The one-dimensional soft-Coulomb model of H₄⁺

Three electrons on a continuous line repel by w(r) = 1/√(r² + 1), in atomic units. Fixed nuclei of charges 1, 1, 1 and 1 at x = −3.25, −1.25, 0.25 and 3.25 attract each with v(x) = −1/√((x + 3.25)² + 1) − 1/√((x + 1.25)² + 1) − 1/√((x − 0.25)² + 1) − 1/√((x − 3.25)² + 1). E is the lowest doublet. Nuclear repulsion is not included.

Bounds, including those on v, orbital energies and Onsager's cost, are rounded outwards (lower ones down, upper ones up). Gaps and the percentage recovered come from the printed numbers.

Cutting the line at ±11 with Neumann conditions can only lower E, and v ≥ −0.389 outside. With one, two or three electrons out there, their repulsion dropped and the rest bounded as below, the energy is at least −3.410 − 0.389 = −3.799, −2.006 − 2 × 0.389 = −2.784 or −3 × 0.389 = −1.167. So a lower bound for |x| < 11 holds on the whole line, up to −3.799.

At the nuclei, v(−3.25) = −1 − 1/√5 − 1/√13.25 − 1/√43.25 = −1.874, v(−1.25) = −1/√5 − 1 − 1/√3.25 − 1/√21.25 = −2.219, v(0.25) = −1/√13.25 − 1/√3.25 − 1 − 1/√10 = −2.146 and v(3.25) = −1/√43.25 − 1/√21.25 − 1/√10 − 1 = −1.685. Inside the cuts, orbitals 1 to 4 have energies of at least −2.006, −1.627, −1.382, −1.104. Dropping w gives E ≥ −2 × 2.006 − 1.627 = −5.639.

Onsager: w is positive definite, so the three electrons with countercharges 0.6, 0.8, 0.7 and 0.6 at −3.25, −1.25, 0.25 and 3.25 have energy ≥ 0, self-terms included. In place of their repulsion, v becomes −0.4/√((x + 3.25)² + 1) − 0.2/√((x + 1.25)² + 1) − 0.3/√((x − 0.25)² + 1) − 0.4/√((x − 3.25)² + 1), at a cost of ½(3 + 0.6² + 0.8² + 0.7² + 0.6²)w(0) + 0.56w(1.5) + 0.48w(2) + 0.42w(3) + 0.42w(3.5) + 0.48w(4.5) + 0.36w(6.5) ≤ 3.358. The new levels inside the cuts give E ≥ −2 × 0.569 − 0.438 − 3.358 = −4.934, recovering 53% of w's effect (about 1.34).

A preliminary trial state gives E ≤ −4.29. Bazley's inequality w ≥ P[P(w + c)⁻¹P]⁻¹P − c holds for any projection P and shift c > 0. If P keeps the orbital products with energy under the cutoff −4.29 + 3c, all others stay at or above −4.29, and a finite matrix gives the bound. Projected singly, the pairs in the orbitals (1,1,2), even or odd under exchange, would trade means for harmonic means:
pair | number | ⟨w⟩ | 1/⟨1/(w + 0.1)⟩ − 0.1
(1,1) even | 1 | 0.674 | 0.595
(1,2) odd | 1.5 | 0.507 − 0.115 ≈ 0.392 | 0.349
(1,2) even | 0.5 | 0.507 + 0.115 ≈ 0.622 | 0.530
First order is about −5.639 + 0.674 + 1.5 × 0.392 + 0.5 × 0.622 ≈ −4.066. The cutoff −3.99 keeps 37 doublets and gives −4.306. The best trial state's main configurations in the first eight orbitals have these uncertified weights.
orbitals | energy | in that matrix's lowest state | in the best trial state
(1,1,2) | −2 × 2.006 − 1.627 = −5.639 | 0.5301 | 0.5129
(1,1,3) | −2 × 2.006 − 1.382 = −5.394 | 0.2162 | 0.2159
(1,2,3) | −2.006 − 1.627 − 1.382 = −5.015 | 0.1201 | 0.1269
(1,1,4) | −2 × 2.006 − 1.104 = −5.116 | 0.1001 | 0.1018
(1,3,4) | −2.006 − 1.382 − 1.104 = −4.492 | 0.0115 | 0.0138
(2,2,3) | −2 × 1.627 − 1.382 = −4.636 | 0.0067 | 0.0078
(1,3,3) | −2.006 − 2 × 1.382 = −4.770 | 0.0027 | 0.0030
all others | – | 0.0126 | 0.0179

Rayleigh–Ritz with walls at ±11 gives upper bounds, and gaps are relative to w's effect, 1.34.
c | cutoff | Neumann states | lower | upper | gap | time
0.1 | −3.99 | 37 | −4.306 | −4.291 | 1.1% | 30 ms
0.3 | −3.39 | 89 | −4.3005 | −4.2964 | 0.31% | 40 ms
0.7 | −2.19 | 311 | −4.29851 | −4.29755 | 0.072% | 80 ms
1.5 | 0.21 | 1283 | −4.29795 | −4.29779 | 0.012% | 0.83 s
At the fixed cutoff −2.19, c = 0.035 gives −4.29980, c = 0.35 gives −4.29890, c = 0.7 gives −4.29851 and c = 0.77 gives only the omitted states' −2.19 − 3 × 0.77 = −4.5. Altogether −4.29795 ≤ E ≤ −4.29779.

Moving the four nuclei gives:
spacings | nuclear repulsion | that plus E
1, 0.5, 2 | 3.2496 | [−2.0876, −2.0863]
1.5, 1, 2.5 | 2.4754 | [−2.29562, −2.29486]
2, 1.5, 3 | 1.9618503 | [−2.33610, −2.33593]
2.5, 2, 3.5 | 1.6132 | [−2.30928, −2.30877]
3.5, 3, 4.5 | 1.1826 | [−2.21060, −2.21036]
So along this path the total has a local minimum between (1.5, 1, 2.5) and (2.5, 2, 3.5).